Zero-point energy of ClZnBr with the exact kinetic energy

In ClZnBr, let ρ₁ and ρ₂ be the vectors from the central Zn to Cl and Br, in units of 2.103 and 2.237 Å, and θ the angle between them. Put uᵢ = 1/|ρᵢ|, zᵢ = 1 − uᵢ and d = cos θ + 1. With the commonest isotopes and the centre of mass removed, in cm⁻¹,

H = −0.109∇₁² − 0.04269∇₂² − (0.2442∇₁ + 0.2296∇₂)² + V₁ + V₂ + (0.109u₁² + 0.04269u₂²)(76700d − 18400d²) + W,
V₁ = 271000z₁² − 290000z₁³ + 6000000z₁⁶,
V₂ = 267000z₂² − 362000z₂³ + 20000000z₂⁶,
W = 2400z₁z₂.

The potential was fitted to B3LYP/def2-TZVPP gradients near equilibrium, except for the sixth powers, which were added to keep each Vᵢ above most of its quadratic term. The bend had its last coefficient reduced in size, to leave it one minimum. The rounded numbers define H. Bound the lowest of its levels E₀ ≤ E₁ ≤ … with zero angular momentum. All claims are about this model, not about experiment.

Bounds, including any figure marked "at least", are rounded outwards (lower ones down, upper ones up), and the coefficients of inequalities in the safe direction. Gaps and percentages come from the printed bounds.

Three steps lead to a solvable operator below H. The term with the sum of gradients is the central Zn atom's kinetic energy, which is nonnegative and is dropped. By Sturm's theorem V₁ ≥ 221000z₁² and V₂ ≥ 222000z₂². And completing squares, 2400z₁z₂ ≥ −948z₁² − 1520z₂².

At zero angular momentum ψ depends only on the lengths ρᵢ and on c = cos θ, and on ρ₁ρ₂ψ each −∇ᵢ² acts as −∂²/∂ρᵢ² + uᵢ²L², with L² = −∂_c(1 − c²)∂_c. What is left therefore separates, since both bonds see the same angular operator L² + 76700d − 18400d². Its lowest levels λ are at least 390.92, 1171.8 and 1950.23, as found in Legendre polynomials with the potential among high degrees replaced by its minimum.

Each bond is then a Kratzer problem k(−∂²/∂ρ² + λu²) + Dz², with levels D(1 − g/n²) for g = D/k and n = v + ½ + √(g + λ + ¼), v = 0, 1, …. For Zn–Cl, k = 0.109 and D = 221000 − 948 = 220052, so g ≈ 2018830 and the lowest has n − √g ≈ 0.637646 and an energy of at least 197.37. For Zn–Br, k = 0.04269 and D = 222000 − 1520 = 220480, so g ≈ 5164680 and the lowest has n − √g ≈ 0.586061 and an energy of at least 113.67. Adding the two bonds' energies at the same λ, for quanta (v₁, v₂, angular), gives E₀ ≥ 311.04 from (0, 0, 0), E₁ ≥ 429.3 from (0, 0, 1), E₂ ≥ 504.79 from (0, 1, 0) and E₃ ≥ 547.12 from (0, 0, 2) (300 ms).

That bound on E₀ is 145 under the best upper bound below, or 32% of E₀. In the best trial state below (uncertified), the central atom's kinetic energy accounts for 96 of it, the lowered stretching curves for 32 and the cross terms for 1; the other 16 is gained by relaxing the state.

Temple's inequality needs a bound on E₁ above E₀ ≈ 456.3, and 429.3 is below it. Call the separable operator H₀. The levels of H₀ + t(H − H₀) rise with t, so a lower bound at one t holds at all larger t, and for H. If at some t a level's Ritz value is under the known bound on the next, Lehmann's method bounds that level and all lower ones from below. Starting from the separable state (0, 0, 2), with 520 functions (20 s):

t | known | Ritz value of the level beneath, at this t | new bounds
0.12 | E₃ ≥ 547.12 | 540.0 | E₂ ≥ 539.9
0.44 | E₂ ≥ 539.9 | 531.9 | E₁ ≥ 531.8

Now take ρ₁^1269.1 exp(−1268ρ₁) ρ₂^1674.2 exp(−1673ρ₂) (1 − cos θ)^248 times a polynomial in ρ₁, ρ₂ and cos θ. All integrals are rational multiples of its norm (2.8 s). The Ritz energy ε is an upper bound, and with E₁ ≥ 531.8 and the variance σ², Temple's lower bound is ε − σ²/(531.8 − ε), provided that the denominator is positive.

degree | functions | ε | σ² | Temple's bound | gap/E₀
0 | 1 | 466.0 | 6806 | 362.5 | 23%
2 | 10 | 456.6 | 404.5 | 451.1 | 1.2%
4 | 35 | 456.27 | 19.09 | 456.00 | 0.059%
6 | 84 | 456.251 | 0.8634 | 456.239 | 0.0026%
8 | 165 | 456.25058 | 0.03761 | 456.25007 | 0.00011%
10 | 286 | 456.250559 | 0.001514 | 456.250537 | 4.8×10⁻⁶%

So 456.250537 ≤ E₀ ≤ 456.250559 for ClZnBr. The harmonic frequencies of this H are 462.802, 264.516, 93.559 and 93.559, and half their sum, 457.218, is too high by at least 0.96. The best state has ⟨z₁⟩ = 0.00162, ⟨z₂⟩ = 0.00128 and ⟨d⟩ = 0.0040, uncertified.

Gaps and ratios use the printed bounds unless stated. Intermediate decimals and uncertified values are each rounded from full precision, but the half sum and the gain from relaxing use the printed ones. The final lower bound is the row of degree 10.